Temple's inequality for the Bose–Hubbard model on the complete bipartite graph of 3 + 4 sites

The bonds ⟨ij⟩ are 1–4, 1–5, 1–6, 1–7, 2–4, 2–5, 2–6, 2–7, 3–4, 3–5, 3–6, 3–7. N bosons have H = −Σ t(bᵢ†bⱼ + bⱼ†bᵢ) + Σ U nᵢ(nᵢ − 1)/2. Enclose the lowest eigenvalue E₀ for
  (a) N = 3; t = 1; U = −2
  (b) N = 3; t = 1; U = 6

Bounds on energies and overlaps are rounded outwards (lower ones down, upper ones up). Percentages come from the rounded numbers as printed.

(a) Use the symmetric wavefunction ψ of the N positions, labelled by the sites' occupations. A hop from a site with n bosons then carries a factor n. No off-diagonal element is positive, so by Perron–Frobenius some ground state is nonnegative and has every symmetry. Up to the site permutations (4 5 6 7), (1 2), (1 3) and (4 5), the amplitudes (with their weights) are ψ₁ on 3000000 (3), ψ₂ on 2100000 (18), ψ₃ on 2001000 (36), ψ₄ on 1110000 (6), ψ₅ on 1101000 (72), ψ₆ on 1002000 (36), ψ₇ on 1001100 (108), ψ₈ on 0003000 (4), ψ₉ on 0002100 (36), ψ₁₀ on 0001110 (24). The weight w counts the configurations that share an amplitude, times N!/Π nᵢ!. H is symmetric for the squared norm Σ wψ², and ⟨H⟩ = Σ wψ(Hψ)/Σ wψ². On the amplitudes, H acts as
  (Hψ)₁ = −6ψ₁ − 12ψ₃
  (Hψ)₂ = −2ψ₂ − 4ψ₃ − 8ψ₅
  (Hψ)₃ = −ψ₁ − 2ψ₂ − 2ψ₃ − 2ψ₆ − 6ψ₇
  (Hψ)₄ = −12ψ₅
  (Hψ)₅ = −2ψ₂ − ψ₄ − 2ψ₆ − 6ψ₇
  (Hψ)₆ = −2ψ₃ − 4ψ₅ − 2ψ₆ − ψ₈ − 3ψ₉
  (Hψ)₇ = −2ψ₃ − 4ψ₅ − 2ψ₉ − 2ψ₁₀
  (Hψ)₈ = −9ψ₆ − 6ψ₈
  (Hψ)₉ = −3ψ₆ − 6ψ₇ − 2ψ₉
  (Hψ)₁₀ = −9ψ₇

Delete row and column 7. What is left maps (5, 2, 2, 2, 1, 2, 4, 1, 1) to (−54, −20, −17, −12, −10, −19, −42, −8, 0), so none of its levels is below the smallest entry-by-entry ratio of the second vector to the first (Barta). By interlacing, the second level of these equations is at least β = −54/5. Then ⟨(H − E₀)(H − β)⟩ ≥ 0 gives E₀ ≥ ⟨H⟩ − σ²/(β − ⟨H⟩), for a state of variance σ² with ⟨H⟩ < β (Temple), while E₀ ≤ ⟨H⟩.

ψ = (4, 2, 2, 1, 1, 1, 1, 2, 1, 1) has Hψ = (−48, −20, −20, −12, −13, −15, −12, −21, −11, −9), and
  ⟨ψ|ψ⟩ = 48 + 72 + 144 + 6 + 72 + 36 + 108 + 16 + 36 + 24 = 562
  ⟨ψ|Hψ⟩ = −576 − 720 − 1440 − 72 − 936 − 540 − 1296 − 168 − 396 − 216 = −6360
  ⟨Hψ|Hψ⟩ = 6912 + 7200 + 14400 + 864 + 12168 + 8100 + 15552 + 1764 + 4356 + 1944 = 73260
So ⟨H⟩ = −6360/562 = −3180/281 ≤ −11.3167 and σ² = 73260/562 − (6360/562)² ≈ 2.2876. In terms of the three sums, Temple's bound is (β⟨ψ|Hψ⟩ − ⟨Hψ|Hψ⟩)/(β⟨ψ|ψ⟩ − ⟨ψ|Hψ⟩), so E₀ ≥ [−(54/5)·(−6360) − 73260]/[−(54/5)·562 + 6360] = −1905/121 ≥ −15.7439.

ψ = (14, 7, 7, 5, 5, 6, 4, 9, 4, 3) has Hψ = (−168, −82, −78, −60, −55, −67, −48, −108, −50, −36), and
  ⟨ψ|ψ⟩ = 588 + 882 + 1764 + 150 + 1800 + 1296 + 1728 + 324 + 576 + 216 = 9324
  ⟨ψ|Hψ⟩ = −7056 − 10332 − 19656 − 1800 − 19800 − 14472 − 20736 − 3888 − 7200 − 2592 = −107532
  ⟨Hψ|Hψ⟩ = 84672 + 121032 + 219024 + 21600 + 217800 + 161604 + 248832 + 46656 + 90000 + 31104 = 1242324
So ⟨H⟩ = −107532/9324 = −2987/259 ≤ −11.5328 and σ² = 1242324/9324 − (107532/9324)² ≈ 0.2335. Then E₀ ≥ [−(54/5)·(−107532) − 1242324]/[−(54/5)·9324 + 107532] ≥ −11.8515. This state's squared overlap with the ground state is at least (β − ⟨H⟩)/(β − E₀) (Eckart), and so by the lower bound at least 0.696.

Hence −11.8515 ≤ E₀ ≤ −11.5328, a gap of 5.8% of the trial energy's depth below the best unsymmetrized configuration (at −6). Numerically (uncertified) E₀ ≈ −11.5537, so the lower bound has 93% of the slack.

(b) Now
  (Hψ)₁ = 18ψ₁ − 12ψ₃
  (Hψ)₂ = 6ψ₂ − 4ψ₃ − 8ψ₅
  (Hψ)₃ = −ψ₁ − 2ψ₂ + 6ψ₃ − 2ψ₆ − 6ψ₇
  (Hψ)₄ = −12ψ₅
  (Hψ)₅ = −2ψ₂ − ψ₄ − 2ψ₆ − 6ψ₇
  (Hψ)₆ = −2ψ₃ − 4ψ₅ + 6ψ₆ − ψ₈ − 3ψ₉
  (Hψ)₇ = −2ψ₃ − 4ψ₅ − 2ψ₉ − 2ψ₁₀
  (Hψ)₈ = −9ψ₆ + 18ψ₈
  (Hψ)₉ = −3ψ₆ − 6ψ₇ + 6ψ₉
  (Hψ)₁₀ = −9ψ₇

Delete row and column 7. What is left maps (1, 1, 1, 2, 1, 1, 1, 1, 1) to (6, −6, 1, −12, −6, −4, 9, 3, 0), so β = −6.

ψ = (1, 2, 2, 4, 3, 1, 3, 0, 1, 3) has Hψ = (−6, −20, −13, −36, −28, −13, −24, −9, −15, −27), and
  ⟨ψ|ψ⟩ = 3 + 72 + 144 + 96 + 648 + 36 + 972 + 36 + 216 = 2223
  ⟨ψ|Hψ⟩ = −18 − 720 − 936 − 864 − 6048 − 468 − 7776 − 540 − 1944 = −19314
  ⟨Hψ|Hψ⟩ = 108 + 7200 + 6084 + 7776 + 56448 + 6084 + 62208 + 324 + 8100 + 17496 = 171828
So ⟨H⟩ = −19314/2223 = −2146/247 ≤ −8.6882 and σ² = 171828/2223 − (19314/2223)² ≈ 1.8097. Then E₀ ≥ [−6·(−19314) − 171828]/[−6·2223 + 19314] = −777/83 ≥ −9.3615.

ψ = (2, 6, 5, 12, 9, 4, 8, 1, 4, 8) has Hψ = (−24, −56, −40, −108, −80, −35, −70, −18, −36, −72), and
  ⟨ψ|ψ⟩ = 12 + 648 + 900 + 864 + 5832 + 576 + 6912 + 4 + 576 + 1536 = 17860
  ⟨ψ|Hψ⟩ = −144 − 6048 − 7200 − 7776 − 51840 − 5040 − 60480 − 72 − 5184 − 13824 = −157608
  ⟨Hψ|Hψ⟩ = 1728 + 56448 + 57600 + 69984 + 460800 + 44100 + 529200 + 1296 + 46656 + 124416 = 1392228
So ⟨H⟩ = −157608/17860 ≤ −8.8246 and σ² = 1392228/17860 − (157608/17860)² ≈ 0.0781. Then E₀ ≥ [−6·(−157608) − 1392228]/[−6·17860 + 157608] ≥ −8.8523. This state's squared overlap with the ground state is at least 0.990.

Hence −8.8523 ≤ E₀ ≤ −8.8246, a gap of 0.31% of the trial energy's depth below the best unsymmetrized configuration (at 0). Numerically E₀ ≈ −8.8292, so the lower bound has 83% of the slack.